Free energy of the Ising model with couplings of both signs on the deltoidal trihexagonal lattice with two types of bond

The infinite deltoidal trihexagonal lattice has sites A to F in each cell (x,y). With a bare letter meaning cell 0, the bonds of type 1 are the translates of A–B, A–C, A–F(0,−1), B–D(−1,0), C–D and D–F; those of type 2 are the translates of B–E, B–E(0,−1), C–E, C–E(1,−1), E–F and E–F(−1,0). Each site has a spin + or −, and δᵢⱼ is 1 for equal spins and 0 otherwise. The Boltzmann weight has a factor 4^δᵢⱼ for each bond of type 1 and (5/6)^δᵢⱼ for each bond of type 2. Up to a shift of the energy's zero, that is H = −ΣJσᵢσⱼ with βJ₁ = 0.693 and βJ₂ = −0.091. Z sums these weights on a box of N sites with free boundaries. Bound p = lim (ln Z)/N, which is −βf per site.

Bounds are rounded outwards (lower ones down, upper ones up). Gaps and percentages come from the printed numbers.

Give the states +, − independent probabilities (33/34, 1/34) on A and D; (15/16, 1/16) on B, C and F; (2/7, 5/7) on E. By Gibbs–Bogoliubov, p is at least any state's entropy plus its mean log weight, here 0.26084 + (31/34) ln 4 + (5/16) ln(5/6), so p ≥ 1.4678.

Order the sites by y, then x, then letter, and write the weight as a product of one factor W per site, which depends on that site and on a few earlier ones, its shield. Summing over the last site turns its W into a number R(shield), and so on backwards, so each site multiplies Z by between min R and max R. Moving a positive factor from some sites in one W to their translates in another leaves p unchanged, and can make R more even. Each site is numbered 0, and its shield 1, 2, … is the first k of its list, but always includes those before the semicolon, with which it interacts.
A: F(0,−1); D(−1,0), E(1,−1), E(0,−1), F(1,−1), F(−1,0), E(2,−1), F(2,−1), E(−1,0), F(−2,0)
B: A, D(−1,0), E(0,−1); F(−1,0), E(1,−1), F(1,−1), E(−1,0), E(2,−1), F(−2,0), F(2,−1)
C: A, E(1,−1); F(1,−1), F(−1,0), B, E(2,−1), F(2,−1), E(−1,0), E(3,−1), F(−2,0)
D: C; F(1,−1), E(1,−1), E(2,−1), F(−1,0), B, F(2,−1), E(−1,0), E(3,−1), F(−2,0)
E: C, B, F(−1,0); D, E(−1,0), F(−2,0), F(1,−1), E(2,−1), E(1,−1), F(2,−1)
F: E, D; F(−1,0), F(1,−1), E(2,−1), E(1,−1), F(2,−1), E(−1,0), F(−2,0), E(3,−1)
Shield states are listed up to reversing all spins.

With nothing moved, only the sites that interact with site 0 matter.
A: W = 4^δ₀₁, and R = 4 + 1 = 5 always.
B: W = 4^(δ₀₁ + δ₀₂) · (5/6)^δ₀₃, so R(+++) = 40/3 + 1 = 43/3, R(++−) = 16 + 5/6 = 101/6, R(+−+) = R(+−−) = 10/3 + 4 = 22/3.
C: W = 4^δ₀₁ · (5/6)^δ₀₂, so R(++) = 10/3 + 1 = 13/3, R(+−) = 4 + 5/6 = 29/6.
D: W = 4^δ₀₁, and R = 4 + 1 = 5 always.
E: W = (5/6)^(δ₀₁ + δ₀₂ + δ₀₃), so R(+++) = 125/216 + 1 = 341/216, R(++−) = R(+−+) = R(+−−) = 25/36 + 5/6 = 55/36.
F: W = 4^δ₀₂ · (5/6)^δ₀₁, so R(++) = 10/3 + 1 = 13/3, R(+−) = 5/6 + 4 = 29/6.
Hence 5 × 22/3 × 13/3 × 5 × 55/36 × 13/3 ≤ e^(6p) ≤ 5 × 101/6 × 29/6 × 5 × 341/216 × 29/6, and 1.427 ≤ p ≤ 1.609.

At k = 2, move factors from 1,2 of A to 2,0 of D and 1,2 of B to 0,2 of A.
A: W = 4^δ₀₁ · (2/3)^δ₁₂ · 2^δ₀₂, and R = 16/3 + 2/3 = 6 always.
B: W = 4^(δ₀₁ + δ₀₂) · (5/6)^δ₀₃ · (1/2)^δ₁₂, so R(+++) = 20/3 + 1/2 = 43/6, R(++−) = 8 + 5/12 = 101/12, R(+−+) = R(+−−) = 10/3 + 4 = 22/3.
C: W = 4^δ₀₁ · (5/6)^δ₀₂, so R(++) = 10/3 + 1 = 13/3, R(+−) = 4 + 5/6 = 29/6.
D: W = 4^δ₀₁ · (3/2)^δ₀₂, so R(++) = 6 + 1 = 7, R(+−) = 4 + 3/2 = 11/2.
E: W = (5/6)^(δ₀₁ + δ₀₂ + δ₀₃), so R(+++) = 125/216 + 1 = 341/216, R(++−) = R(+−+) = R(+−−) = 25/36 + 5/6 = 55/36.
F: W = 4^δ₀₂ · (5/6)^δ₀₁, so R(++) = 10/3 + 1 = 13/3, R(+−) = 5/6 + 4 = 29/6.
Hence 6 × 43/6 × 13/3 × 11/2 × 55/36 × 13/3 ≤ e^(6p) ≤ 6 × 101/12 × 29/6 × 7 × 341/216 × 29/6, and 1.470 ≤ p ≤ 1.580.

At k = 3, move factors from 1,2 of A to 2,0 of D; 1,3 of A to 3,0 of E; 1,2 of B to 0,2 of A; 2,3 of B to 0,3 of D; 1,2 of C to 0,3 of A and 1,2 of D to 0,3 of C.
A: W = 4^δ₀₁ · (9/14)^δ₁₂ · (19/18)^δ₁₃ · (15/7)^δ₀₂ · (10/11)^δ₀₃, so R(+++) = 5.2876 + 0.6786 ≈ 5.966, R(++−) = 5.5102 + 0.5844 ≈ 6.095, R(+−+) = 3.838 + 2.262 = 6.100, R(+−−) = 4.000 + 1.948 = 5.948.
B: W = 4^(δ₀₁ + δ₀₂) · (5/6)^δ₀₃ · (7/15)^δ₁₂ · (13/12)^δ₂₃, so R(+++) = 182/27 + 91/180 = 3913/540, R(++−) = 112/15 + 7/18 = 707/90, R(+−+) = 10/3 + 4 = 22/3, R(+−−) = 13/3 + 65/18 = 143/18.
C: W = 4^δ₀₁ · (5/6)^δ₀₂ · (11/10)^δ₁₂ · (9/7)^δ₀₃, so R(+++) = 33/7 + 11/10 = 407/70, R(++−) = 11/3 + 99/70 = 1067/210, R(+−+) = 36/7 + 5/6 = 251/42, R(+−−) = 4 + 15/14 = 71/14.
D: W = 4^δ₀₁ · (14/9)^δ₀₂ · (12/13)^δ₀₃ · (7/9)^δ₁₂, so R(+++) = 4.467 + 0.778 = 5.245, R(++−) = 4.8395 + 0.7179 ≈ 5.557, R(+−+) = 3.692 + 1.556 = 5.248, R(+−−) = 4.000 + 1.436 = 5.436.
E: W = (5/6)^(δ₀₁ + δ₀₂ + δ₀₃) · (18/19)^δ₀₃, so R(+++) = 125/228 + 1 = 353/228, R(++−) = 25/36 + 15/19 = 1015/684, R(+−+) = R(+−−) = 25/38 + 5/6 = 85/57.
F: W = 4^δ₀₂ · (5/6)^δ₀₁, so R(+++) = R(++−) = 10/3 + 1 = 13/3, R(+−+) = R(+−−) = 5/6 + 4 = 29/6.
Hence, rounding outwards, 5.948 × 3913/540 × 71/14 × 5.245 × 1015/684 × 13/3 ≤ e^(6p) ≤ 6.101 × 143/18 × 251/42 × 5.558 × 353/228 × 29/6, and 1.484 ≤ p ≤ 1.567.

Next, arbitrary moved factors are optimized for each side separately, the lower one by a local search. The upper bound is then the Markov entropy decomposition, which replaces the entropy per site by that of a site given its shield. Gaps are relative to Δ = p − 1.2951, the gain over uniformly random states, which is 0.232 at the midpoint of the best bounds.
k | shield states | p ≥ | p ≤ | gap/Δ | time
1 | 14 | 1.493 | 1.609 | 50% | 0.2 s
2 | 16 | 1.500 | 1.576 | 33% | 0.2 s
3 | 24 | 1.506 | 1.556 | 22% | 0.3 s
4 | 48 | 1.513 | 1.544 | 13% | 0.3 s
6 | 192 | 1.521 | 1.533 | 5.2% | 0.6 s
8 | 768 | 1.5258 | 1.5294 | 1.6% | 5 s
10 | 3,072 | 1.5266 | 1.5285 | 0.82% | 42 s

The Bethe approximation, 1.5224, lies 1.8% of Δ below the best lower bound. At k = 6, the upper bound is 1.609 with nothing moved, no better with one-site factors and 1.533 with pairs, as with all factors.

The local distribution that attains the k = 10 upper bound has, uncertified, ⟨δᵢⱼ⟩ = 0.816 on type 1 and ⟨δᵢⱼ⟩ = 0.396 on type 2, against 0.912 and 0.313 in the product state. With the weight (5/6)^(δᵢⱼ) changed to w^(δᵢⱼ), w = 25/33 gives p ≤ 1.4935 and w = 11/12 gives p ≤ 1.5689. As p is convex in ln w, with slope ⟨δᵢⱼ⟩ on type 2, chords to p ≥ 1.5266 prove 0.347 ≤ ⟨δᵢⱼ⟩ ≤ 0.444, averaged over bonds of type 2.